Thermal correlation of the spin-½ XXZ model on the square–hexagon–dodecagon lattice at T = 16

The infinite square–hexagon–dodecagon lattice has sites A to L in each cell (x,y). The bonds are A–B, A–C, A–L(0,−1), B–D, B–K(1,−1), C–D, C–E, D–F, E–G, E–H, F–I, F–J, G–J(−1,0), G–K, H–I, H–K, I–L, J–L and their translates, where a bare letter means cell 0. Each site has Pauli matrices X, Y, Z, and H is the sum of −XᵢXⱼ − YᵢYⱼ − 2 ZᵢZⱼ over bonds. Bound ⟨Z₁Z₂⟩, where spin 1 is on A and spin 2 is on B, in any equilibrium state at temperature T = 16 that has all of H's symmetries.

Bounds are rounded outwards (lower ones down, upper ones up), unless marked "about". Gaps come from the printed numbers.

In equilibrium no local operator a can lower the free energy, which gives the energy–entropy balance ⟨a†[H,a]⟩/T ≥ ⟨a†a⟩ ln(⟨a†a⟩/⟨aa†⟩). The right side is convex, and so at least its tangent (1 + t)⟨a†a⟩ − c⟨aa†⟩ whenever c ≥ eᵗ.

Number the nearby sites 3 = C, 4 = L(0,−1), 5 = D, 6 = K(1,−1). Then [H, X₁] = 2iZ₁Y₂ − 4iY₁Z₂ + 2iZ₁Y₃ − 4iY₁Z₃ + 2iZ₁Y₄ − 4iY₁Z₄ and [H, Z₁] = 2iY₁X₂ − 2iX₁Y₂ + 2iY₁X₃ − 2iX₁Y₃ + 2iY₁X₄ − 2iX₁Y₄, and so on. Symmetry, with complex conjugation, reduces the averages needed below to m₁ = ⟨Z₁Z₂⟩, m₂ = ⟨X₁X₂⟩, m₃ = ⟨X₁X₃⟩, m₄ = ⟨Z₁Z₃⟩, m₅ = ⟨X₁X₄⟩, m₆ = ⟨Z₁Z₄⟩, m₇ = ⟨X₂X₃⟩, m₈ = ⟨X₂X₄⟩, m₉ = ⟨Z₂Z₃⟩ and m₁₀ = ⟨Z₂Z₄⟩. Each inequality is scaled to whole numbers.

For a lower bound:
a = X₂ − X₁ − iY₁Z₂ + iZ₁Y₂ has ⟨a†a⟩ = 4 − 4m₁ − 8m₂, ⟨aa†⟩ = 4 + 4m₁ and ⟨a†[H,a]⟩ = −24 + 24m₁ + 48m₂ + 16m₃ + 16m₄ + 16m₅ + 16m₆ − 16m₇ − 16m₈ − 16m₉ − 16m₁₀, and with t = 1/4, c = 9/7 gives −19 + 163m₁ + 182m₂ + 14m₃ + 14m₄ + 14m₅ + 14m₆ − 14m₇ − 14m₈ − 14m₉ − 14m₁₀ ≥ 0.
a = X₂ + X₁ + iY₁Z₂ + iZ₁Y₂ has ⟨a†a⟩ = 4 − 4m₁ + 8m₂, ⟨aa†⟩ = 4 + 4m₁ and ⟨a†[H,a]⟩ = −8 + 8m₁ − 16m₂ + 16m₃ + 16m₄ + 16m₅ + 16m₆ + 16m₇ + 16m₈ − 16m₉ − 16m₁₀, and with t = 1/2, c = 5/3 gives 1 + 79m₁ − 78m₂ + 6m₃ + 6m₄ + 6m₅ + 6m₆ + 6m₇ + 6m₈ − 6m₉ − 6m₁₀ ≥ 0.
The positive operator (1 − X₁X₄)(1 − Y₁Y₄) gives 1 − 2m₅ − m₆ ≥ 0.
The positive operator (1 + Z₂Z₃)(1 − Z₁Z₃) gives 1 − m₁ − m₄ + m₉ ≥ 0.
The positive operator (1 − X₁X₃)(1 − Y₁Y₃) gives 1 − 2m₃ − m₄ ≥ 0.
Added with weights 3, 7, 40, 40, 40, these make 70 + 1002m₁ + 4m₃ + 4m₄ + 4m₅ + 44m₆ − 44m₉ − 84m₁₀ ≥ 0. As no m exceeds 1 in size, m₁ ≥ −127/501, about −0.253.

For an upper bound:
a = X₂ + X₁ − iY₁Z₂ − iZ₁Y₂ has ⟨a†a⟩ = 4 + 4m₁, ⟨aa†⟩ = 4 − 4m₁ + 8m₂ and ⟨a†[H,a]⟩ = 8 + 8m₁ + 16m₃ + 16m₄ + 16m₅ + 16m₆ + 16m₉ + 16m₁₀, and with t = 1, c = 11/4 gives 7 − 37m₁ + 44m₂ + 2m₃ + 2m₄ + 2m₅ + 2m₆ + 2m₉ + 2m₁₀ ≥ 0.
a = X₂ − X₁ + iY₁Z₂ − iZ₁Y₂ has ⟨a†a⟩ = 4 + 4m₁, ⟨aa†⟩ = 4 − 4m₁ − 8m₂ and ⟨a†[H,a]⟩ = 24 + 24m₁ + 16m₃ + 16m₄ + 16m₅ + 16m₆ + 16m₉ + 16m₁₀, and with t = 1, c = 11/4 gives 9 − 35m₁ − 44m₂ + 2m₃ + 2m₄ + 2m₅ + 2m₆ + 2m₉ + 2m₁₀ ≥ 0.
The positive operator (1 − X₁X₄)(1 − Y₁Y₄) gives 1 − 2m₅ − m₆ ≥ 0.
The positive operator (1 − X₁X₃)(1 − Y₁Y₃) gives 1 − 2m₃ − m₄ ≥ 0.
Added with weights 1, 1, 2, 2, these make 20 − 72m₁ + 2m₄ + 2m₆ + 4m₉ + 4m₁₀ ≥ 0. As no m exceeds 1 in size, m₁ ≤ 4/9.

Imposing this for every a on k connected sites, at 12 equally spaced t up to ±0.55, with stationarity and positive density matrices on k + 1 sites, is a semidefinite program. Gaps are relative to a 14-site cluster's uncertified 0.12.
k | shapes of k sites | unknown averages | m₁ ≥ | m₁ ≤ | gap | time
1 | 1 | 6 | −1.000 | 1.000 | 1667% | 0.07 s
2 | 3 | 12 | 0.011 | 0.224 | 178% | 0.2 s
3 | 3 | 110 | 0.062 | 0.180 | 98% | 2 s

At k = 3, the range is [−1.000, 1.000] without the balance inequalities, [0.046, 0.292] with only the negative t, [0.054, 0.181] with only the positive t, and [0.059, 0.184] with four t up to ±0.45. Leaving out stationarity changes neither end by as much as 0.001. At other temperatures, with the t spaced to suit, it is [0.027, 0.035] at T = 64, [0.047, 0.075] at T = 32, [0.011, 0.454] at T = 8 and [−0.169, 0.837] at T = 4.